A particle in a heptomino

· · A B
C D E ·
F · · ·
G · · ·

A to G are unit squares. Bound the lowest eigenvalue λ of the continuum −∇² in the lettered region, with ψ = 0 on its walls. Is the five-point finite-difference eigenvalue a bound here?

Bounds are rounded outwards (lower ones down, upper ones up). Gaps and percentages come from the printed bounds.

Enlarging the region lowers λ, so the enclosing 4×4 box gives λ ≥ π²(1/16 + 1/16) ≥ 1.233. Rounding it into a disc of the same area 7 also lowers it (Faber–Krahn), so λ ≥ 2.4048²π/7 ≥ 2.595. Along a wall-to-wall chord of length ℓ, the kinetic energy is at least π²/ℓ² per unit probability. Summed over the axis-parallel chords through a point, 1/ℓ² is 1/9 + 1/9 = 2/9 in C; 1/9 + 1/4 = 13/36 in E; 1/4 + 1/4 = 1/2 in A; 1/9 + 1 = 10/9 in D, F and G; 1/4 + 1 = 5/4 in B. So λ ≥ 2π²/9 ≥ 2.193.

The inscribed 3×1 rectangle CDE gives λ ≤ 10π²/9 ≤ 10.97. A better trial state mixes the normalized ground states of four rectangles, each extended by zero: u₁ on CDE (3×1, level 10.97), u₂ on CFG (1×3, level 10.97), u₃ on AB (2×1, level 12.34) and u₄ on AE (1×2, level 12.34). Where they overlap, (∫uᵢuⱼ, ∫∇uᵢ·∇uⱼ) is (0.128, 0.282) for u₁u₂; (0.214, 0.767) for u₁u₄; (0.360, 1.78) for u₃u₄. These are rounded to the safe side, and ψ = 10u₁ + 6u₂ + 4u₃ + 7u₄ has ∫ψ² ≥ 266.48 and ∫|∇ψ|² ≤ 2534.92, so λ ≤ 9.513.

Hersch's method gives each shared edge its own number p, and adds p∫ψ² over that edge to the energy on one side and −p∫ψ² on the other, which changes nothing in total. Each square then separates into intervals with these Robin coefficients at their ends (∞ at walls), and λ is at least the lowest square's level. The table gives each interval's two coefficients and its ground state, with rounded constants and coordinates measured within the square, and adds up the exact levels, each rounded down.

square | x ends: ground state | y ends: ground state | level ≥
A | (∞, 1.7): sin(2.22x) | (−0.1, ∞): sin(1.50(1−y)) | 4.94 + 2.26 = 7.20
B | (−1.7, ∞): sinh(1.55(1−x)) | (∞, ∞): sin(πy) | −2.42 + 9.86 = 7.44
C | (∞, 0): sin(πx/2) | (1.6, ∞): sin(2.20(1−y)) | 2.46 + 4.83 = 7.29
D | (0, −1.5): cosh(1.62x) | (∞, ∞): sin(πy) | −2.64 + 9.86 = 7.22
E | (1.5, ∞): sin(2.17(1−x)) | (∞, 0.1): sin(1.63y) | 4.72 + 2.66 = 7.38
F | (∞, ∞): sin(πx) | (1.7, −1.6): sinh(1.60y + 1.7) | 9.86 − 2.55 = 7.31
G | (∞, ∞): sin(πx) | (∞, −1.7): sinh(1.55y) | 9.86 − 2.42 = 7.44

Hence λ ≥ 7.20, set by A. Subdividing tightens this. Each row below uses the optimal p on its grid for the lower bound, and Rayleigh–Ritz with piecewise biquadratic functions for the upper one. Graded parts grow as 1:3:5:… from both ends.

parts per side | numbers p | functions | lower | upper | gap/upper | time
1 | 6 | 13 | 7.30 | 8.78 | 17% | 5 ms
2 equal | 40 | 81 | 7.81 | 8.63 | 9.5% | 9 ms
4 equal | 192 | 385 | 8.18 | 8.56 | 4.4% | 20 ms
8 equal | 832 | 1665 | 8.36 | 8.53 | 2.0% | 50 ms
8 graded | 832 | 1665 | 8.429 | 8.513 | 0.99% | 50 ms
16 graded | 3456 | 6913 | 8.486 | 8.511 | 0.29% | 0.3 s

The certificate's 7.20 closes 78% of the gap between Faber–Krahn's 2.595 and the upper bound 8.511.

On a box, the five-point Laplacian always underestimates λ. On this region it gives, in floating point:

spacing | inner points | eigenvalue | verdict
1/2 | 13 | 8.201 | too low
1/3 | 40 | 8.582 | too high
1/4 | 81 | 8.641 | too high
1/6 | 205 | 8.634 | too high
1/8 | 385 | 8.611 | too high
1/12 | 913 | 8.579 | too high
1/16 | 1665 | 8.561 | too high
1/24 | 3841 | 8.542 | too high

It errs on both sides, so it is no bound of either kind.